Free energy of the four-state Potts ferromagnet on the square-kagome lattice

The infinite square-kagome lattice has sites A to F in each cell (x,y). The bonds are A–B, A–C, A–D, A–F(0,−1), B–C(1,0), B–E, B–F(0,−1), C–D, C–E(−1,0), D–E, D–F, E–F and their translates, where a bare letter means cell 0. Each site has one of the colours a, b, c, d, and δᵢⱼ is 1 for equal colours and 0 otherwise. The Boltzmann weight has a factor 3^δᵢⱼ for each bond. Z sums these weights on a box of N sites with free boundaries. Bound p = lim (ln Z)/N, which is −βf per site.

Bounds are rounded outwards (lower ones down, upper ones up). Gaps and percentages come from the printed numbers.

Give the states a, b, c, d independent probabilities (1/58, 55/58, 1/58, 1/58) on every site. By Gibbs–Bogoliubov, p is at least any state's entropy plus its mean log weight, here 0.2604 + 1.8002 ln 3, so p ≥ 2.2381.

Order the sites by y, then x, then letter, and write the weight as a product of one factor W per site, which depends on that site and on a few earlier ones, its shield. Summing over the last site turns its W into a number R(shield), and so on backwards, so each site multiplies Z by between min R and max R. Moving a positive factor from some sites in one W to their translates in another leaves p unchanged, and can make R more even. Each site is numbered 0, and its shield 1, 2, … is the first k of its list, but always includes those before the semicolon, with which it interacts.
A: F(0,−1); B(−1,0), E(−1,0), F(1,−1), F(−1,0), F(2,−1)
B: A, F(0,−1); F(1,−1), B(−1,0), E(−1,0), F(2,−1)
C: A, E(−1,0), B(−1,0); B, F(1,−1), F(−1,0)
D: C, A; B, F(1,−1), F(−1,0), F(2,−1)
E: D, B; F(1,−1), F(−1,0), F(2,−1), F(−2,0)
F: E, D; F(−1,0), F(1,−1), F(−2,0), B
Shield states are listed up to permuting the colours.

With nothing moved, only the sites that interact with site 0 matter.
A: W = 3^δ₀₁, and R = 3 + 3 = 6 always.
B: W = 3^(δ₀₁ + δ₀₂), so R(aa) = 9 + 3 = 12, R(ab) = 2×3 + 2 = 8.
C: W = 3^(δ₀₁ + δ₀₂ + δ₀₃), so R(aaa) = 27 + 3 = 30, R(aab) = R(aba) = R(abb) = 9 + 3 + 2 = 14, R(abc) = 3×3 + 1 = 10.
D: W = 3^(δ₀₁ + δ₀₂), so R(aa) = 9 + 3 = 12, R(ab) = 2×3 + 2 = 8.
E: W = 3^(δ₀₁ + δ₀₂), so R(aa) = 9 + 3 = 12, R(ab) = 2×3 + 2 = 8.
F: W = 3^(δ₀₁ + δ₀₂), so R(aa) = 9 + 3 = 12, R(ab) = 2×3 + 2 = 8.
Hence 6 × 8 × 10 × 8 × 8 × 8 ≤ e^(6p) ≤ 6 × 12 × 30 × 12 × 12 × 12, and 2.068 ≤ p ≤ 2.523.

At k = 1, move factors from 1,2 of B to 0,1 of A; 2,3 of C to 0,2 of E; 1,2 of D to 0,1 of C and 1,2 of F to 0,1 of E.
A: W = 3^δ₀₁ · (3/2)^δ₀₁, and R = 9/2 + 3 = 15/2 always.
B: W = 3^(δ₀₁ + δ₀₂) · (2/3)^δ₁₂, and R = 6 + 3×2/3 = 8 always.
C: W = 3^(δ₀₁ + δ₀₂ + δ₀₃) · (3/4)^δ₂₃ · (3/2)^δ₀₁, so R(aaa) = 243/8 + 3×3/4 = 261/8, R(aab) = R(aba) = 27/2 + 3 + 2 = 37/2, R(abb) = 27/8 + 27/4 + 2×3/4 = 93/8, R(abc) = 9/2 + 2×3 + 1 = 23/2.
D: W = 3^(δ₀₁ + δ₀₂) · (2/3)^δ₁₂, and R = 6 + 3×2/3 = 8 always.
E: W = 3^(δ₀₁ + δ₀₂) · (4/3)^δ₀₂ · (3/2)^δ₀₁, so R(aa) = 18 + 3 = 21, R(ab) = 9/2 + 4 + 2 = 21/2.
F: W = 3^(δ₀₁ + δ₀₂) · (2/3)^δ₁₂, and R = 6 + 3×2/3 = 8 always.
Hence 15/2 × 8 × 23/2 × 8 × 21/2 × 8 ≤ e^(6p) ≤ 15/2 × 8 × 261/8 × 8 × 21 × 8, and 2.174 ≤ p ≤ 2.464.

At k = 3, move factors from 1,2 of A to 3,0 of B; 1,2 of B to 0,1 of A; 1,2 of C to 0,3 of A; 1,3 of C to 0,2 of A; 2,3 of C to 0,2 of E; 2,3 of D to 1,0 of B; 1,2 of D to 0,1 of C; 1,2 of E to 0,3 of D and 1,2 of F to 0,1 of E.
A: W = 3^δ₀₁ · (4/5)^δ₁₂ · (5/3)^(δ₀₁ + δ₀₂ + δ₀₃), so R(aaa) = 100/9 + 3×4/5 = 608/45, R(aab) = 20/3 + 4/3 + 2×4/5 = 48/5, R(aba) = 25/3 + 5/3 + 2 = 12, R(abb) = 5 + 25/9 + 2 = 88/9, R(abc) = 5 + 2×5/3 + 1 = 28/3.
B: W = 3^(δ₀₁ + δ₀₂) · (5/4)^(δ₀₁ + δ₀₃) · (3/5)^δ₁₂, so R(aaa) = 135/16 + 3×3/5 = 819/80, R(aab) = 27/4 + 3/4 + 2×3/5 = 87/10, R(aba) = 75/16 + 3 + 2 = 155/16, R(abb) = 2×15/4 + 2 = 19/2, R(abc) = 15/4 + 3 + 5/4 + 1 = 9.
C: W = 3^(δ₀₁ + δ₀₂ + δ₀₃) · (3/5)^(δ₁₂ + δ₁₃) · (3/4)^δ₂₃ · (3/2)^δ₀₁, so R(aaa) = 2187/200 + 3×27/100 = 2349/200, R(aab) = R(aba) = 81/10 + 9/5 + 2×3/5 = 111/10, R(abb) = 27/8 + 27/4 + 2×3/4 = 93/8, R(abc) = 9/2 + 2×3 + 1 = 23/2.
D: W = 3^(δ₀₁ + δ₀₂) · (4/5)^δ₂₃ · (2/3)^δ₁₂ · 2^δ₀₃, so R(aaa) = 48/5 + 3×8/15 = 56/5, R(aab) = 6 + 4/3 + 2×2/3 = 26/3, R(aba) = 6 + 3 + 2 = 11, R(abb) = 12/5 + 24/5 + 2×4/5 = 44/5, R(abc) = 2×3 + 2 + 1 = 9.
E: W = 3^(δ₀₁ + δ₀₂) · (4/3)^δ₀₂ · (1/2)^δ₁₂ · (3/2)^δ₀₁, and R = 9 + 3×1/2 = 21/2 always.
F: W = 3^(δ₀₁ + δ₀₂) · (2/3)^δ₁₂, and R = 6 + 3×2/3 = 8 always.
Hence 28/3 × 87/10 × 111/10 × 26/3 × 21/2 × 8 ≤ e^(6p) ≤ 608/45 × 819/80 × 2349/200 × 56/5 × 21/2 × 8, and 2.232 ≤ p ≤ 2.374.

Next, arbitrary moved factors are optimized for each side separately, the lower one by a local search. The upper bound is then the Markov entropy decomposition, which replaces the entropy per site by that of a site given its shield. Gaps are relative to Δ = p − 1.9356, the gain over uniformly random states, which is 0.360 at the midpoint of the best bounds.
k | shield states | p ≥ | p ≤ | gap/Δ | time
1 | 14 | 2.256 | 2.454 | 55% | 0.2 s
2 | 15 | 2.257 | 2.428 | 48% | 0.2 s
3 | 30 | 2.267 | 2.351 | 23% | 0.3 s
4 | 90 | 2.276 | 2.323 | 13% | 0.5 s
5 | 306 | 2.282 | 2.311 | 8.1% | 2 s
6 | 1,122 | 2.287 | 2.304 | 4.7% | 27 s

The Bethe approximation, 2.2533, lies 9.4% of Δ below the best lower bound. At k = 5, the upper bound is 2.523 with nothing moved, no better with one-site factors, 2.317 with pairs, 2.312 with triples and 2.311 with four-site factors, as with all factors.

The local distribution that attains the k = 6 upper bound has, uncertified, ⟨δᵢⱼ⟩ = 0.712, against 0.900 in the product state. With the weight 3^(δᵢⱼ) changed to w^(δᵢⱼ), w = 12/5 gives p ≤ 2.029 and w = 15/4 gives p ≤ 2.672. As p is convex in ln w, with slope 2⟨δᵢⱼ⟩, chords to p ≥ 2.287 prove 0.57 ≤ ⟨δᵢⱼ⟩ ≤ 0.87, averaged over bonds. For the entropy s = p − 2⟨δᵢⱼ⟩ ln(3) that means 0.37 ≤ s ≤ 1.06, out of ln 4 = 1.386.